A donor with 61 nuclei, in a field

An electron spin 1/2 has H = 500 Sᶻ + Σ A S·I (model values, MHz) with 1 × ²⁰⁹Bi (I = 9/2, A = 40), 12 × ²⁹Si (I = 1/2, A = 24), 24 × ²⁹Si (I = 1/2, A = 10) and 24 × ²⁹Si (I = 1/2, A = 8). Bound the lowest energy E at M = Sᶻ + Σ Iᶻ = −14, 0 and 25.

Bounds are rounded outwards (lower ones down, upper ones up), and the pieces' minima and the coefficients in Hψ/ψ are rounded down. Gains and percentages come from the printed bounds.

A star of bonds has no sign problem, so by Perron–Frobenius each group's total spin K is maximal in the lowest state, K = (9/2, 6, 12, 12). Give each a piece A S·K + βSᶻ − μm, with m = Sᶻ + Kᶻ. These sum to H − μM if Σβ = 500 + 3μ, and then E ≥ μM + the sum of their minima. Their lower Breit–Rabi levels are −A/4 − μm − ½√(A²(K+½)² + 2Aβm + β²), or AK/2 ± β/2 − μm in the stretched states m = ±(K+½). With μ = 0, β = (251, 153, 54, 42) gives E ≥ −224.081 − 154.440 − 90.479 − 71.807 = −540.807 at every M.

Barta's bound is E ≥ min Hψ/ψ for any ψ > 0, with the off-diagonal elements made negative. View a group as 2K qubits with n up, and take ψ = Π zⁿ. To the diagonal energy, flip-flops add −Σ|A|z(2K − n)/2 with the electron up, and −Σ|A|n/(2z) with it down.

M = −14. The basis state Sᶻ = −1/2, Kᶻ = (9/2, 6, −12, −12) gives E ≤ −(500 + 40×9/2 + 24×6 − 10×12 − 8×12)/2 = −304. With μ = −6.4 the minima are:
  A = 40, β = 79, at m = 2: −10 + 12.8 − ½√(200² + 12640 + 79²) ≥ −118.528
  A = 24, β = 108, at m = 1/2: −6 + 3.2 − ½√(156² + 2592 + 108²) ≥ −101.025
  A = 10, β = 161.8, at m = −15/2: −2.5 − 48 − ½√(125² − 24270 + 161.8²) ≥ −116.709
  A = 8, β = 132, at m = −19/2: −2 − 60.8 − ½√(100² − 20064 + 132²) ≥ −105.696
So E ≥ −118.528 − 101.025 − 116.709 − 105.696 + 89.6 = −352.358. With z = (1.6, 1.6, 0.34, 0.26), Hψ/ψ is at least:
  electron up, Σn = 20: −604.16 + 52n₁ + 31.2n₂ + 6.7n₃ + 5.04n₄, least at (0, 0, 0, 20): −503.36
  electron down, Σn = 21: 20 − 32.5n₁ − 19.5n₂ − 19.706n₃ − 19.385n₄, least at (9, 0, 12, 0): −508.972
So E ≥ −508.972 by Barta. Diagonalizing 2860 states certifies [−333.223, −333.222], with ⟨Kᶻ⟩ ≈ (2.38, 1.69, −7.98, −9.73).

M = 0. The basis state Sᶻ = −1/2, Kᶻ = (9/2, 6, 2, −12) gives E ≤ −(500 + 40×9/2 + 24×6 + 10×2 − 8×12)/2 = −374. With μ = −4.5 the minima are:
  A = 40, β = 54, at m = 3: −10 + 13.5 − ½√(200² + 12960 + 54²) ≥ −114.691
  A = 24, β = 81, at m = 9/2: −6 + 20.25 − ½√(156² + 17496 + 81²) ≥ −95.743
  A = 10, β = 186.5, at m = −3/2: −2.5 − 6.75 − ½√(125² − 5595 + 186.5²) ≥ −115.095
  A = 8, β = 165, at m = −11/2: −2 − 24.75 − ½√(100² − 14520 + 165²) ≥ −102.091
So E ≥ −114.691 − 95.743 − 115.095 − 102.091 = −427.62. With z = (1.8, 1.8, 1.8, 1.1), Hψ/ψ is at least:
  electron up, Σn = 34: −924.8 + 56n₁ + 33.6n₂ + 14n₃ + 8.4n₄, least at (0, 0, 10, 24): −583.2
  electron down, Σn = 35: 20 − 31.112n₁ − 18.667n₂ − 7.778n₃ − 7.637n₄, least at (9, 12, 14, 0): −592.904
So E ≥ −592.904 by Barta. Diagonalizing 5490 states certifies [−407.120, −407.119], with ⟨Kᶻ⟩ ≈ (3.41, 3.98, −1.29, −5.68).

M = 25. The basis state Sᶻ = −1/2, Kᶻ = (9/2, 6, 12, 3) gives E ≤ −(500 + 40×9/2 + 24×6 + 10×12 + 8×3)/2 = −484. With μ = −2.9 the minima are:
  A = 40, β = 123, at m = 4: −10 + 11.6 − ½√(200² + 39360 + 123²) ≥ −152.096
  A = 24, β = 63, at m = 11/2: −6 + 15.95 − ½√(156² + 16632 + 63²) ≥ −96.042
  A = 10, β = 138.3, at m = 15/2: −2.5 + 21.75 − ½√(125² + 20745 + 138.3²) ≥ −98.539
  A = 8, β = 167, at m = 11/2: −2 + 15.95 − ½√(100² + 14696 + 167²) ≥ −100.708
So E ≥ −152.096 − 96.042 − 98.539 − 100.708 − 72.5 = −519.885. With z = (4.36, 7.93, 20.4, 25.8), Hψ/ψ is at least:
  electron up, Σn = 59: −6871.52 + 107.2n₁ + 107.16n₂ + 107n₃ + 107.2n₄, least at (9, 12, 24, 14): −552
  electron down, Σn = 60: 20 − 24.588n₁ − 13.514n₂ − 5.246n₃ − 4.156n₄, least at (9, 12, 24, 15): −551.704
So E ≥ −552 by Barta. Diagonalizing 505 states certifies [−499.069, −499.068], with ⟨Kᶻ⟩ ≈ (4.26, 5.60, 9.28, 6.33).

Each bound's distance from the upper end of E's enclosure, relative to that end's gain below the basis state. The last two bounds optimize a log ψ that is quadratic in the n's:
M | gain | pieces | Barta | quadratic, lower | quadratic, upper
−14 | 29.222 | 65% | 601% | −339.06 (20%) | −333.166 (0.19%)
0 | 33.119 | 62% | 561% | −419.42 (37%) | −407.031 (0.27%)
25 | 15.068 | 138% | 351% | −506.50 (49%) | −498.974 (0.62%)